Ising model on the square-octagon lattice, with J₁, J₂, J₅ and h

The infinite square-octagon lattice consists of the integer points (x, y) with exactly one coordinate divisible by 3, with metric R² = x² + y². Each site has a spin σ = ±1, and H = Σ J σᵢσⱼ − Σ h σᵢ, counting each pair once, with couplings labelled by symmetry class.

class | R² | example | pairs per site
1 | 1 | (1,0) to (2,0) | 1/2
2 | 2 | (1,0) to (0,1) | 1
5 | 8 | (2,0) to (0,2) | 1

Bound the ground-state energy per site, E₀, for (J₁, J₂, J₅, h) = (4, −2, 1, 3), (3, 1, −3, 3), (3, −1, 1, 2), (3, −2, 1, 1), (6, 2, −1, 5) and (3, 2, −1, 2).

With spatial averages M = ⟨σ⟩ and C = ⟨σᵢσⱼ⟩, the energy per site is E = (1/2)J₁C₁ + J₂C₂ + J₅C₅ − hM. An inequality that holds in every state of a small cluster can be averaged over all the cluster's symmetry images. That makes it a linear constraint on these moments in any configuration, periodic or not. Below, a, b, c, … are the values on a cluster's sites, in order, and brackets give the classes of their pairs. Each step adds a constraint that the last optimum violates, and minimizes E again. The steps were picked from a wider search, with the final certificate known.

For (4, −2, 1, 3), E = −3M + 2C₁ − 2C₂ + C₅. Term by term, E ≥ −8 at the moments (M, C₁, C₂, C₅) = (1, −1, 1, −1).
On the pair a (1,0), b (2,0) [in class 1], L₁ = ⟨(1−a)(1−b)⟩ = 1 − 2M + C₁ ≥ 0. It was −2 at the last optimum; now linear programming gives E ≥ −5 at (0, −1, 1, −1).
On the 4-site cluster a (1,0), b (0,1), c (0,2), d (2,0) [bc, da in class 1; ab in 2; cd in 5], one of a = b, b ≠ c, c ≠ d, d ≠ a must fail. Their failure rates obey (1 − C₂)/2 + 2(1 + C₁)/2 + (1 + C₅)/2 ≥ 1, or L₂ = 2 + 2C₁ − C₂ + C₅ ≥ 0. It was −2; now E ≥ −9/2 at (1/2, 0, 1, −1).
On (2,0), (0,2) [in class 5], L₃ = ⟨(1−a)(1−b)⟩ = 1 − 2M + C₅ ≥ 0. It was −1; now E ≥ −4 at (1/3, −1/3, 1, −1/3).
On a (1,0), b (2,0), c (0,1), d (3,1), e (0,2), f (3,2), add these lines, whose means follow the arrows:
  −(a + b + e + f) → −4M
  2ab + ce + df → 4C₁
  −2(ac + bd) → −4C₂
  af + be → 2C₅
  ef − cd → 0, in a further class 6′, with R² = 9
Over 2⁶ states the least sum is −6, so L₄ = 3 − 2M + 2C₁ − 2C₂ + C₅ ≥ 0. It was −2/3; now E ≥ −7/2 at (1/2, 0, 1, 0).
The certificate is E + 7/2 = (1/2)L₁ + (1/4)L₃ + (3/4)L₄ + (1/2)(1 − C₂), in which no term is negative. From above, a search of periodic cells suggests σ = −1 only at (0,−1), (−1,0), (1,0), (0,1), with periods (6,0), (0,6) (16-site cell). Per cell 4 of 8, 0 of 16 and 8 of 16 pairs are antiparallel, which matches the optimum, so E₀ = −7/2.
Relative to the ordering energy (a uniformly random configuration’s energy minus this one’s), 7/2, the gap went 129%, 43%, 29%, 14%, 0, and dropping one constraint reopens it to 14% (L₁), 14% (L₃) or 14% (L₄). For general couplings the multipliers are (h − 2J₅)/2 on L₁, (2J₅ + h − J₁)/4 on L₃, (J₁ + 2J₅ − h)/4 on L₄ and (h − J₁ − 2J₂ − 2J₅)/2 on (1 − C₂). Varying J₂ alone, the proof holds for J₂ ≤ −3/2. Above −3/2 the structure is beaten by σ = −1 only where 2x + 3y ≡ 0, 1 mod 6 (8-site cell), with moments (1/4, −1/2, 1/2, −1/2).

For (3, 1, −3, 3), E = −3M + (3/2)C₁ + C₂ − 3C₅. With L₁ to L₄, E ≥ −11/2 at (1, 1, −1, 1).
On (1,0), (0,1) [in class 2], L₅ = ⟨(1−a)(1−b)⟩ = 1 − 2M + C₂ ≥ 0. It was −2, but (0, −1, −1, 1) still reaches −11/2.
On a (2,0), b (0,2), c (0,1), d (1,0) [bc, da in 1; cd in 2; ab in 5], one of a = b, b ≠ c, c ≠ d, d ≠ a must fail. Their failure rates obey (1 − C₅)/2 + 2(1 + C₁)/2 + (1 + C₂)/2 ≥ 1, or L₆ = 2 + 2C₁ + C₂ − C₅ ≥ 0. It was −2; now E ≥ −29/6 at (1/3, −1/3, −1/3, 1).
On the sites of L₄, add:
  −(a + b + c + d) → −4M
  2ab + ce + df → 4C₁
  ac + bd → 2C₂
  −2(af + be) → −4C₅
  cd − ef → 0, in class 6′
Over 2⁶ states the least sum is −6, so L₇ = 3 − 2M + 2C₁ + C₂ − 2C₅ ≥ 0. It was −2/3; now E ≥ −9/2 at (1/2, 0, 0, 1).
The certificate is E + 9/2 = (1/2)L₁ + (1/2)L₅ + (1/2)L₇ + 2(1 − C₅). Take σ = −1 only at (0,−1), (0,1), (2,3), (4,3), with periods (6,0), (0,6) (16-site cell). Per cell 4 of 8, 8 of 16 and 0 of 16 pairs are antiparallel, which matches the optimum, so E₀ = −9/2.
Relative to the ordering energy, 9/2, the gap went 22%, 22%, 7.4%, 0, and dropping one constraint reopens it to 11% (L₁), 22% (L₅) or 7.4% (L₇). The simpler choice of σ = −1 only where y ≡ 0 mod 2 (8-site cell) has moments (0, 0, −1, 1), so the certificate's nonzero term is L₁ = 1, and it lies (1/2)·1 = 1/2 above the lower bound.

For (3, −1, 1, 2), E = −2M + (3/2)C₁ − C₂ + C₅. With L₁ to L₇, E ≥ −9/4 at (1/4, −1/2, 1/2, −1/2).
The certificate is E + 9/4 = (1/4)L₁ + (1/4)L₂ + (3/8)L₃ + (3/8)L₄. Take σ = −1 only where 2x + 3y ≡ 0, 1 mod 6 (8-site cell). Per cell 3 of 4, 2 of 8 and 6 of 8 pairs are antiparallel, which matches the optimum, so E₀ = −9/4.
Relative to the ordering energy, 9/4, dropping one constraint reopens the gap to 11% (L₁), 11% (L₂), 11% (L₃) or 11% (L₄). As C₁ = −1/2 + (1/2)L₁ + (1/2)L₂ − (1/4)L₃ − (1/4)L₄, any configuration within ε of E₀ has −1/2 − (2/3)ε ≤ C₁ ≤ −1/2 + 2ε.

For (3, −2, 1, 1), E = −M + (3/2)C₁ − 2C₂ + C₅. With L₁ to L₇, E ≥ −3 at (0, 0, 1, −1).
The certificate is E + 3 = (1/2)L₂ + (1/4)L₃ + (1/4)L₄ + (1 − C₂). Take σ = −1 only where y ≡ 0, 1, 5 mod 6 (8-site cell). Per cell 2 of 4, 0 of 8 and 8 of 8 pairs are antiparallel, which matches the optimum, so E₀ = −3.
Relative to the ordering energy, 3, dropping one constraint reopens the gap to 17% (L₂) or 5.6% (L₄). Dropping just L₃ costs nothing. For general couplings the multipliers are (2J₅ − h)/2 on L₂, (4J₅ − J₁)/4 on L₃, (J₁ − 4J₅ + 2h)/4 on L₄ and (2J₅ − J₁ − 2J₂ − h)/2 on (1 − C₂). Varying h alone, the proof holds for 1/2 ≤ h ≤ 2. Above 2 the structure is beaten by σ = −1 only at (0,−1), (−1,0), (1,0), (0,1), with periods (6,0), (0,6) (16-site cell), with moments (1/2, 0, 1, 0).

For (6, 2, −1, 5), E = −5M + 3C₁ + 2C₂ − C₅. With L₁ to L₇, E ≥ −17/4 at (1/4, −1/2, −1/2, 1/2).
The certificate is E + 17/4 = (5/4)L₁ + (9/8)L₅ + (3/4)L₆ + (1/8)L₇. Take σ = −1 only where 2x + 3y ≡ 0, 2 mod 6 (8-site cell). Per cell 3 of 4, 6 of 8 and 2 of 8 pairs are antiparallel, which matches the optimum, so E₀ = −17/4.
Relative to the ordering energy, 17/4, dropping one constraint reopens the gap to 29% (L₁), 18% (L₅), 18% (L₆) or 2.0% (L₇). For general couplings the multipliers are (J₁ − 2J₂ + 2J₅ + h)/4 on L₁, (6J₂ + 2J₅ + h − J₁)/8 on L₅, (J₁ + 2J₂ + 2J₅ − h)/4 on L₆ and (h − J₁ − 2J₂ − 6J₅)/8 on L₇. Varying h alone, the proof holds for 4 ≤ h ≤ 8. Below 4 the structure is beaten by σ = −1 only where 3x + y ≡ 0, 1, 5 mod 6 (8-site cell), with moments (0, −1, −1, −1). Above 8 it is beaten by σ = −1 only at (0,−1), (0,1), (2,3), (4,3), with periods (6,0), (0,6) (16-site cell), with moments (1/2, 0, 0, 1).

For (3, 2, −1, 2), E = −2M + (3/2)C₁ + 2C₂ − C₅. With L₁ to L₇, E ≥ −3 at (0, 0, −1, 1).
The certificate is E + 3 = L₅ + (3/4)L₆ + (1/4)(1 + C₂) + (1/4)(1 − C₅). Take σ = −1 only where y ≡ 0 mod 2 (8-site cell). Per cell 2 of 4, 8 of 8 and 0 of 8 pairs are antiparallel, which matches the optimum, so E₀ = −3.
Relative to the ordering energy, 3, dropping one constraint reopens the gap to 17% (L₅) or 17% (L₆). The simpler choice of σ = −1 only where x ≡ 1, 2 mod 3 (4-site cell) has moments (0, 1, −1, −1), so the certificate's nonzero terms are L₆ = 4 and 1 − C₅ = 2, and it lies (3/4)·4 + (1/4)·2 = 7/2 above the lower bound.

The searches whose results were kept took 0.5 s.